Rydberg blockade on an 11-site patch of the square lattice, at detuning Δ = 0.5

11 atoms sit on a square grid of spacing 1 (dots are empty):
  1  2  3  4  5
  .  6  7  8  .
  .  9 10 11  .
A radius of 1.2 blockades 14 pairs: 1–2, 2–3, 2–6, 3–4, 3–7, 4–5, 4–8, 6–7, 6–9, 7–8, 7–10, 8–11, 9–10, 10–11. No such pair may be doubly excited. In units of half the Rabi frequency, H = −Σ σˣᵢ − Δk on the allowed configurations, where k counts excited atoms and Δ = 0.5. Bound the lowest energy E₀.

Bounds, including those on Hψ/ψ, ⟨k⟩ and the cliques' levels, are rounded outwards (lower ones down, upper ones up). Widths come from the printed bounds.

Keeping the blockade only inside the cliques {1,2}, {3,7}, {4,5}, {6,9}, {8,11}, {10} enlarges the space, which can only lower the energy. Each clique is then a superatom whose drive grows as √size, with lowest level −(0.5 + √(0.25 + 4×2))/2 > −1.687 and −(0.5 + √(0.25 + 4×1))/2 > −1.281, so E₀ ≥ −5×1.687 − 1.281 = −9.716.

Off-diagonal elements are ≤ 0, so E₀ ≥ min Hψ/ψ for any ψ > 0 (Barta). The N(k) configurations with k excitations leave at most F(k) atoms free to be excited. Take ψ = 0.89ᵏ. Then Hψ/ψ (last column) is lowest for an excited set that leaves the most free:
k | N | such a set | its free atoms | F | −k/0.89 − 0.5k − 0.89F ≥
0 | 1 | {} | {1…11} | 11 | −9.79
1 | 11 | {1} | {3…11} | 9 | −9.64
2 | 41 | {1,5} | {3,6…11} | 7 | −9.48
3 | 65 | {1,3,5} | {6,8,9,10,11} | 5 | −9.33
4 | 45 | {1,3,5,6} | {8,10,11} | 3 | −9.17
5 | 13 | {1,3,5,6,8} | {10} | 1 | −9.01
6 | 1 | {1,3,5,6,8,10} | {} | 0 | −9.75
So this ψ gives E₀ ≥ −9.79. From above, ψ = 0.9ᵏ weights the rows by N×0.81ᵏ ≈ 1, 8.91, 26.9, 34.5, 19.4, 4.53, 0.282. The unrounded weights give ⟨k⟩ ≥ 2.807, so E₀ ≤ −(0.5 + 2/0.9)⟨k⟩ ≤ −7.64.

Now let ψ be any function of k. Barta gives E₀ ≥ −9.29 if every ratio r(k) = ψ(k+1)/ψ(k) has F(k)r(k) ≤ 9.29 − 0.5k − k/r(k−1). Rounding each down:
  r(0) = 9.29/11 → 0.844
  r(1) = (9.29 − 0.5 − 1/0.844)/9 → 0.845
  r(2) = (9.29 − 1 − 2/0.845)/7 → 0.846
  r(3) = (9.29 − 1.5 − 3/0.846)/5 → 0.848
  r(4) = (9.29 − 2 − 4/0.848)/3 → 0.857
  r(5) = (9.29 − 2.5 − 5/0.857)/1 → 0.955
and finally 9.29 − 3 − 6/0.955 ≈ 0.0073 ≥ 0. This is a tridiagonal eigenproblem with squared off-diagonals (k+1)F(k) = 11, 18, 21, 20, 15, 6. Rayleigh's upper bound replaces F(k) by its mean (k+1)N(k+1)/N(k), giving 11, 2²×41/11 ≈ 14.9, 3²×65/41 ≈ 14.3, 4²×45/65 ≈ 11.1, 5²×13/45 ≈ 7.22, 6²×1/13 ≈ 2.77.

Or each excited atom brings its own factor:
atoms | neighbours | factor | true occupation ≈
1, 5 | 1: {2} | 0.95 | 0.57
9, 11 | 9: {6,10} | 0.73 | 0.14
2, 4 | 2: {1,3,6} | 0.73 | 0.03
3 | 3: {2,4,7} | 0.95 | 0.50
6, 8 | 6: {2,7,9} | 0.95 | 0.41
10 | 10: {7,9,11} | 0.95 | 0.35
7 | 7: {3,6,8,10} | 0.73 | 0.05
Of the 177 configurations, none is worse than the first of these three:
  none excited, all free: −6×0.95 − 5×0.73 ≥ −9.350
  {2,4,7,9,11} excited, none free: −2.5 − 5/0.73 ≥ −9.350
  {1,3,5,6,8,10} excited, none free: −3 − 6/0.95 ≥ −9.316
So E₀ ≥ −9.350, against −9.79 with one factor.

Barta's and Rayleigh's bounds, each optimized separately, with parameters counted after symmetry and widths relative to the 4.9876 that driving provably gains below −3:
  ψ(k), from the two tridiagonal eigenvalues (6 parameters): [−9.2877, −7.6830], 32%
  a factor per excited atom (7 parameters): [−9.3373, −7.9413], 28%
  × a function of k (12 parameters): [−8.7643, −7.9485], 16%
  × a factor per free atom (18 parameters): [−8.1891, −7.9807], 4.2%
  × pair factors at distance 2 in the blockade graph (28 parameters): [−8.1277, −7.9823], 2.9%
  eigenvector (all 177 configurations): [−7.9877, −7.9876]

Elsewhere ψ(k) gives [−2.48, −2.32] at Δ = −4, [−7.79, −6.44] at Δ = 0, [−15.25, −13.62] at Δ = 2 and [−120.31, −120.13] at Δ = 20. For large Δ the ends approach −6Δ − 6/Δ and −6Δ − 2.77/Δ.